Magnetization steps of spins 1/2 on a 10-site fragment of the triangular lattice

All 10 sites have spin s = 1/2. H = Σ J Sᵢ·Sⱼ over 13 bonds:
J = 1 on 1–4, 1–5, 2–6, 2–7, 3–4, 4–5, 4–9, 5–6, 5–9, 6–7, 6–10, 7–8, 7–10
Bound the lowest energy E(S) of each total spin. With M the total Sᶻ, which M are provably the ground state's in H − hM?

Bounds on E(S) are rounded outwards (lower ones down, upper ones up), and the largest ε is rounded up. Gaps, steps and percentages come from the printed numbers.

The polarized state has E(5) = 13×0.25 = 3.25. A magnon Σ uᵢS⁻ᵢ lowers this by ε if εuᵢ = Σⱼ J sⱼ(uᵢ − uⱼ). Here Σⱼ J sⱼ is 1 on {1,2,9,10}, 0.5 on {3,8} and 2 on {4,5,6,7}, which leads to ε(ε − 1/2)(ε − 1)²(ε − 2)(ε − 5/2)(ε⁴ − 6ε³ + (43/4)ε² − (21/4)ε + 1/2) = 0. The largest ε is the top root of ε⁴ − 6ε³ + (43/4)ε² − (21/4)ε + 1/2, just under 2.875. Magnons are bosons whose hard cores and SᶻSᶻ repulsion (J > 0) only raise the energy, so E(5 − k) ≥ 3.25 − 2.875k, and ε is the saturation field.

For S = 2, split H − 1.5M into solvable pieces, whose minima add up to a lower bound. S(A) sums the spins on the sites A, and a ⊗ b → c gives the sizes of two spins and of their sum. M′ is a piece's own M:
  S₅·S₆ − 0.75M′ is least at 1/2 ⊗ 1/2 → 0: −0.75 − 0.75×0 = −0.75
  0.5 S₄·S(1,3) − 0.75M′ is least at 1/2 ⊗ 1 → 1/2: 0.5×(−1) − 0.75×(1/2) = −0.875; likewise S₄·S(3,9), S₇·S(2,8) and S₇·S(8,10)
  0.5 S₅·S(1,9) − 0.75M′ is least at 1/2 ⊗ 1 → 1/2: 0.5×(−1) − 0.75×(1/2) = −0.875; likewise S₆·S(2,10)
  0.25 S(1,4,5)² is least at spin 1/2: 0.25×0.75 = 0.1875; likewise S(2,6,7)², S(4,5,9)² and S(6,7,10)²
Bonds in several pieces get their full J: 2×0.5 = 1 on 1–4, 1–5, 3–4, 4–5 (and bonds equivalent by symmetry). The pieces' fields total 2×0.75 = 1.5 on every site. Subtract the squares' s(s+1) terms, 2.25. The sum is −0.75 − 4×0.875 − 2×0.875 + 4×0.1875 − 2.25 = −7.5, so at M = S, E(S) ≥ −7.5 + 1.5S.

A moment bound minimizes ⟨H⟩ requiring only ⟨O†O⟩ ≥ 0 for spin polynomials O of a given degree (at degree 3, scalars and vectors on connected sites), and that S² acts as S(S+1) in the moments used. From degree 2 it also uses two facts about a sector's lowest state: ⟨[H, Sᵢ·Sⱼ×Sₖ]⟩ = 0, and ⟨[O, [H, O]]⟩ ≥ 0 for O = Σ c Sᵢ·Sⱼ. At S = 2 the sizes are 17 (<0.1 s), 175 (0.1 s) and 350 (0.3 s) moments. Certified bounds on E(S), with the pieces retuned for each S:
S | multiplets | magnons ≥ | pieces ≥ | degree 1 ≥ | degree 2 ≥ | degree 3 ≥ | trial ≤
4 | 9 | 0.375 | 0.050 | −4.426 | 0.374 | 0.375 | 0.376
3 | 35 | −2.500 | −2.862 | −5.961 | −1.954 | −1.934 | −1.932
2 | 75 | −5.375 | −4.500 | −6.592 | −3.513 | −3.495 | −3.492
1 | 90 | −8.250 | −4.750 | −6.733 | −4.113 | −4.104 | −4.102
0 | 42 | −11.125 | −4.750 | −6.751 | −4.156 | −4.151 | −4.150

Relative to the spectrum's width, about 3.25 + 4.15 = 7.4, the worst gaps to the trial energies are 94% for magnons (at S = 0), 14% for pieces (at S = 2), 65% for degree 1 (at S = 4), 0.30% for degree 2 (at S = 3) and 0.041% for degree 3.

M = S is lowest wherever its trial energy − hS is below the lower bound − hS′ of every other spin S′. That proves these steps below saturation:
  M = 0 between h = 0 and −4.104 + 4.15 = 0.046
  M = 1 between h = −4.102 + 4.151 = 0.049 and −3.495 + 4.102 = 0.607
  M = 2 between h = −3.492 + 4.104 = 0.612 and −1.934 + 3.492 = 1.558
  M = 3 between h = −1.932 + 3.495 = 1.563 and 0.375 + 1.932 = 2.307
  M = 4 between h = 0.376 + 1.934 = 2.31 and 3.25 − 0.376 = 2.874
The widest of these, at 2/5 of the full M, spans 33% of the saturation field.